Temple–Kato bounds from the top down for a quadratic-plus-quartic potential in four dimensions

(a) A particle in four dimensions has H = −∇² + V with V = 2r⁴ + r²/4 (ħ²/2m = 1). E₀ < E₁ < … are its levels among radial states. Starting from a crude lower bound on E₂, enclose E₁ and then E₀.
(b) As in (a), with V = 2r⁴ + 4r².

Bounds are rounded outwards (lower ones down, upper ones up), and energy variances are rounded up. Gaps and percentages come from the rounded numbers as printed.

(a) Here ∇²ψ = ψ″ + 3ψ′/r, with weight r³.

The harmonic potential V₀ = 9r² has levels eₙ = 3(4n + 4). Since
  V − V₀ + 77/8 = 2r⁴ − 35r²/4 + 77/8 = 2(r² − 35/16)² + 7/128 ≥ 0
min–max gives E₂ ≥ 36 − 77/8 = 211/8.

Write η for a state's mean energy and σ² for its variance. For χ = (r² − 4/5)φ with φ = e^(−3r²/2), (H − 18)χ = (2r⁶ − 207r⁴/20 + 13r² − 16/5)φ. Averaging over the normalized φ², ⟨rⁿ⁺²⟩/⟨rⁿ⟩ = (n + 4)/6, so ⟨r²⟩ = 2/3, ⟨r⁴⟩ = 2/3, ⟨r⁶⟩ = 8/9, ⟨r⁸⟩ = 40/27, ⟨r¹⁰⟩ = 80/27 and ⟨r¹²⟩ = 560/81. Then
  ‖χ‖² = ⟨r⁴ − 8r²/5 + 16/25⟩ = 2/3 − 16/15 + 16/25 = 6/25
  (χ, (H − 18)χ) = ⟨2r⁸ − 239r⁶/20 + 532r⁴/25 − 68r²/5 + 64/25⟩ = 80/27 − 478/45 + 1064/75 − 136/15 + 64/25 = 14/675
  ‖(H − 18)χ‖² = ⟨4r¹² − 207r¹⁰/5 + 63649r⁸/400 − 2819r⁶/10 + 5881r⁴/25 − 416r²/5 + 256/25⟩ = 2240/81 − 368/3 + 63649/270 − 11276/45 + 11762/75 − 832/15 + 256/25 = 283/162
so η₁ = 18 + (14/675)/(6/25) = 1465/81 and σ₁² = (283/162)/(6/25) − (7/81)² < 7.28. As (H − E₁)(H − 211/8) ≥ 0, E₁ ≥ 1465/81 − 7.28/(211/8 − 1465/81) > 17.208.

Now E₁ ≥ 17 serves in Temple's inequality for the lowest level. For ψ = φ = e^(−5r²/4), (H − 10)ψ = (2r⁴ − 6r²)φ. Averaging over the normalized φ², ⟨rⁿ⁺²⟩/⟨rⁿ⟩ = (n + 4)/5, so ⟨r²⟩ = 4/5, ⟨r⁴⟩ = 24/25, ⟨r⁶⟩ = 192/125 and ⟨r⁸⟩ = 384/125. Then
  (ψ, (H − 10)ψ) = ⟨2r⁴ − 6r²⟩ = 48/25 − 24/5 = −72/25
  ‖(H − 10)ψ‖² = ⟨4r⁸ − 24r⁶ + 36r⁴⟩ = 1536/125 − 4608/125 + 864/25 = 1248/125
so η = 10 − 72/25 = 178/25 and σ² = 1248/125 − (72/25)² = 1056/625. Thus E₀ ≥ 178/25 − (1056/625)/(17 − 178/25) = 8582/1235 > 6.948.

Since E₀ ≤ 178/25, also (H − 178/25)(H − E₁) ≥ 0, and χ gives Kato's E₁ ≤ 1465/81 + 7.28/(1465/81 − 178/25) < 18.751.

So 6.948 ≤ E₀ ≤ 7.120, a gap of 2.5% of the zero-point energy. Numerically (uncertified) E₀ ≈ 7.0179. On the same scale the lower bound misses it by 1.0%, and the upper by 1.5%. The interval 17.208 ≤ E₁ ≤ 18.751, around the numerical 17.7406, is 14% of the numerical spacing.

(b) The harmonic potential V₀ = 9r² has levels eₙ = 3(4n + 4). Since
  V − V₀ + 25/8 = 2r⁴ − 5r² + 25/8 = 2(r² − 5/4)² ≥ 0
min–max gives E₂ ≥ 36 − 25/8 = 263/8.

For χ = (r² − 2/3)φ with φ = e^(−5r²/3), (H − 23)χ = (2r⁶ − 76r⁴/9 + 227r²/27 − 14/9)φ. Averaging over the normalized φ², ⟨rⁿ⁺²⟩/⟨rⁿ⟩ = 3(n + 4)/20, so ⟨r²⟩ = 3/5, ⟨r⁴⟩ = 27/50, ⟨r⁶⟩ = 81/125, ⟨r⁸⟩ = 243/250, ⟨r¹⁰⟩ = 2187/1250 and ⟨r¹²⟩ = 45927/12500. Then
  ‖χ‖² = ⟨r⁴ − 4r²/3 + 4/9⟩ = 27/50 − 4/5 + 4/9 = 83/450
  (χ, (H − 23)χ) = ⟨2r⁸ − 88r⁶/9 + 379r⁴/27 − 580r²/81 + 28/27⟩ = 243/125 − 792/125 + 379/50 − 116/27 + 28/27 = −481/6750
  ‖(H − 23)χ‖² = ⟨4r¹² − 304r¹⁰/9 + 8500r⁸/81 − 36016r⁶/243 + 70681r⁴/729 − 6356r²/243 + 196/81⟩ = 45927/3125 − 36936/625 + 102 − 36016/375 + 70681/1350 − 6356/405 + 196/81 = 35921/56250
so η₁ = 23 + (−481/6750)/(83/450) = 28154/1245 and σ₁² = (35921/56250)/(83/450) − (481/1245)² < 3.32. As (H − E₁)(H − 263/8) ≥ 0, E₁ ≥ 28154/1245 − 3.32/(263/8 − 28154/1245) > 22.290.

Now E₁ ≥ 22 serves in Temple's inequality for the lowest level. For ψ = φ = e^(−3r²/2), (H − 12)ψ = (2r⁴ − 5r²)φ. Averaging over the normalized φ², ⟨rⁿ⁺²⟩/⟨rⁿ⟩ = (n + 4)/6, so ⟨r²⟩ = 2/3, ⟨r⁴⟩ = 2/3, ⟨r⁶⟩ = 8/9 and ⟨r⁸⟩ = 40/27. Then
  (ψ, (H − 12)ψ) = ⟨2r⁴ − 5r²⟩ = 4/3 − 10/3 = −2
  ‖(H − 12)ψ‖² = ⟨4r⁸ − 20r⁶ + 25r⁴⟩ = 160/27 − 160/9 + 50/3 = 130/27
so η = 12 − 2 = 10 and σ² = 130/27 − 2² = 22/27. Thus E₀ ≥ 10 − (22/27)/(22 − 10) = 1609/162 > 9.932.

Since E₀ ≤ 10, also (H − 10)(H − E₁) ≥ 0, and χ gives Kato's E₁ ≤ 28154/1245 + 3.32/(28154/1245 − 10) < 22.877.

So 9.932 ≤ E₀ ≤ 10.000, a gap of 0.68% of the zero-point energy. Numerically (uncertified) E₀ ≈ 9.9582. On the same scale the lower bound misses it by 0.26%, and the upper by 0.42%. The interval 22.290 ≤ E₁ ≤ 22.877, around the numerical 22.4934, is 4.7% of the numerical spacing.